A lower bound from overlapping impurity models for a 12-site piece of the triangular lattice in the Hubbard model

The sites, with one orbital each, lie on a triangular grid:

     1
   2   3       4   5
 6   7   8   9      10
              11  12

The 16 nearest-neighbour bonds are 1–2–3, 4–5, 6–7–8–9, 11–12, 1–3, 2–6, 2–7, 3–7, 3–8, 4–9, 5–10, 9–11 and 10–12. The Hamiltonian is H = −t Σ hᵢⱼ + U Σ nᵢ↑nᵢ↓, where hᵢⱼ = Σσ (c†ᵢσ cⱼσ + h.c.) hops along a bond. Here t = 1 and U = 3, so energies are in units of t.

We bound E₀, the lowest energy of this finite lattice model with 12 electrons, by writing H as small impurity models plus free electrons.

Bounds are rounded outwards (lower ones down, upper ones up). Gaps and their percentages come from the printed numbers.

The one-electron levels are −3.276, −2.075, −1.275, −1, −0.618, −0.439, 0.842, 1, 1.375, 1.618, 1.659 and 2.189, so 12 free electrons close a shell below a gap of 1.281. The best determinant found, which breaks spin symmetry with |n↑ − n↓| up to 0.55, gives −8.449 and a Lanczos vector of spin 0 over 853,776 determinants gives E₀ ≤ −9.945. The difference, 1.496, serves as the correlation energy.

Let P be the spin-summed density matrix of free electrons at a temperature τ. For τ = 0.7, the best of seven tried for single sites, the chemical potential is 0.13 and the occupations, each rounded from its full value, are 1.98, 1.92, 1.76, 1.67, 1.49, 1.39, 0.53, 0.45, 0.29, 0.21, 0.20 and 0.10. In P, site i is tied to just one other orbital, its bath fᵢ ∝ Σ Pᵢⱼcⱼ over j ≠ i. Since 3n↑n↓ = 1.5(n − 1)² + 1.5(n − 1), we take from H, for each site, the two-orbital piece 1.5(nᵢ − 1)² − vΣσ(c†ᵢσfᵢσ + h.c.) + a(nᵢ − 1) + b(Σσ f†ᵢσfᵢσ − 1), with fᵢ normalized. What remains has no interaction, and the lowest energies of all the parts add up to a lower bound, although the fᵢ overlap. A piece's lowest energy is taken over all electron numbers. Below, fᵢ is row i of 100P, rounded and without its smallest entries, for the first of the equivalent sites; v, a and b are tuned; and the slack is the piece's mean in the symmetry-averaged trial state less its bound.

sites | fᵢ ∝ | v | a | b | energy ≥ | slack
1, 6 | 44c₃ + 43c₂ − 13c₇ − 12c₆ − 10c₈ − 2c₉ | 0.46 | −0.26 | −0.19 | −0.4375 | 0.091
2 | 43c₁ + 43c₆ + 33c₃ + 33c₇ − 12c₈ − 5c₉ + 2c₄ + 2c₁₁ | 0.84 | −0.2 | −0.58 | −1.1064 | 0.096
3, 7 | 44c₁ + 40c₈ + 33c₂ + 33c₇ − 13c₆ − 4c₄ − 4c₁₁ − 2c₉ | 0.73 | −0.32 | −0.65 | −0.9056 | 0.096
4, 11 | 50c₅ + 46c₉ − 11c₁₂ − 4c₃ − 4c₇ + 2c₂ | 0.54 | −0.5 | −0.37 | −0.5667 | 0.078
5, 12 | 50c₄ + 50c₁₀ − 11c₁₁ − 4c₈ | 0.62 | −0.34 | −0.18 | −0.7020 | 0.070
8 | 42c₉ + 40c₃ + 40c₇ − 12c₂ − 10c₁ − 10c₆ − 4c₅ − 4c₁₂ | 0.6 | −0.32 | −0.25 | −0.6657 | 0.109
9 | 46c₄ + 46c₁₁ + 42c₈ − 10c₁₀ − 5c₂ − 2c₁ − 2c₃ − 2c₆ − 2c₇ | 0.62 | −0.46 | −0.36 | −0.7003 | 0.107
10 | 50c₅ + 50c₁₂ − 10c₉ | 0.52 | −0.51 | −0.36 | −0.5371 | 0.086

The 12 pieces add up to at least −8.2331. H's one-body matrix less theirs has eigenvalues e = −0.064, 0.343, 0.625, 0.630, 0.631, 0.632, 0.634 (twice), 0.777, 1.040, 1.122 and 1.656, and the remainder is Σ e(n − 1) over those orbitals. With 12 electrons Σ e(n − 1) is at least −3.067, so E₀ ≥ −3.067 − 8.2331 = −11.3001. The 12 pieces' slacks add up to 1.068, which is 79% of the 1.3551 between this and the upper bound. The pieces take so much hopping that the gap at the Fermi level shrinks from 1.281 to almost nothing in the remainder.

With P unrounded, τ sets how far the baths reach. A piece can also be a bond with its baths (orthogonalized to it and each other), any one-body terms and tuned shares of U. Each bound is found and verified in about 0.2 s for sites and 1 s for bonds, and gaps are shares of the correlation energy.

τ | neighbours' share of Σ Pᵢⱼ², i ≠ j | E₀ ≥ from 12 sites | gap | E₀ ≥ from 16 bonds | gap
0.1 | 84% | −11.851 | 127% | −10.726 | 52%
0.2 | 85% | −11.768 | 122% | −10.703 | 51%
0.3 | 88% | −11.637 | 113% | −10.660 | 48%
0.5 | 93% | −11.414 | 98% | −10.581 | 43%
0.7 | 96% | −11.299 | 91% | −10.523 | 39%
1 | 98% | −11.311 | 91% | −10.486 | 36%
2 | 99.8% | −11.551 | 107% | −10.606 | 44%

At τ = 1, the 23 connected triples with their baths (up to six orbitals, 56 s) give E₀ ≥ −10.157, a gap of 14%. Without baths, the bounds and gaps are −17.248 (488%) for sites, −15.334 (360%) for bonds, −11.939 (133%) for triples and −10.876 (62%) for connected sets of four. At best, −10.157 ≤ E₀ ≤ −9.945. At other U, the best of those temperatures give:

U | best determinant | E₀ ≤ | τ | E₀ ≥ from sites | gap | τ | E₀ ≥ from bonds | gap
0.5 | −15.8517 | −15.8961 | 0.1 | −15.9677 | 161% | 0.1 | −15.9193 | 52%
1 | −14.340 | −14.518 | 0.2 | −14.791 | 153% | 0.1 | −14.612 | 53%
2 | −11.324 | −12.042 | 0.5 | −12.874 | 116% | 0.7 | −12.377 | 47%
4 | −6.434 | −8.235 | 1 | −10.008 | 98% | 1 | −8.957 | 40%
8 | −3.250 | −4.482 | 2 | −6.714 | 181% | 2 | −5.363 | 72%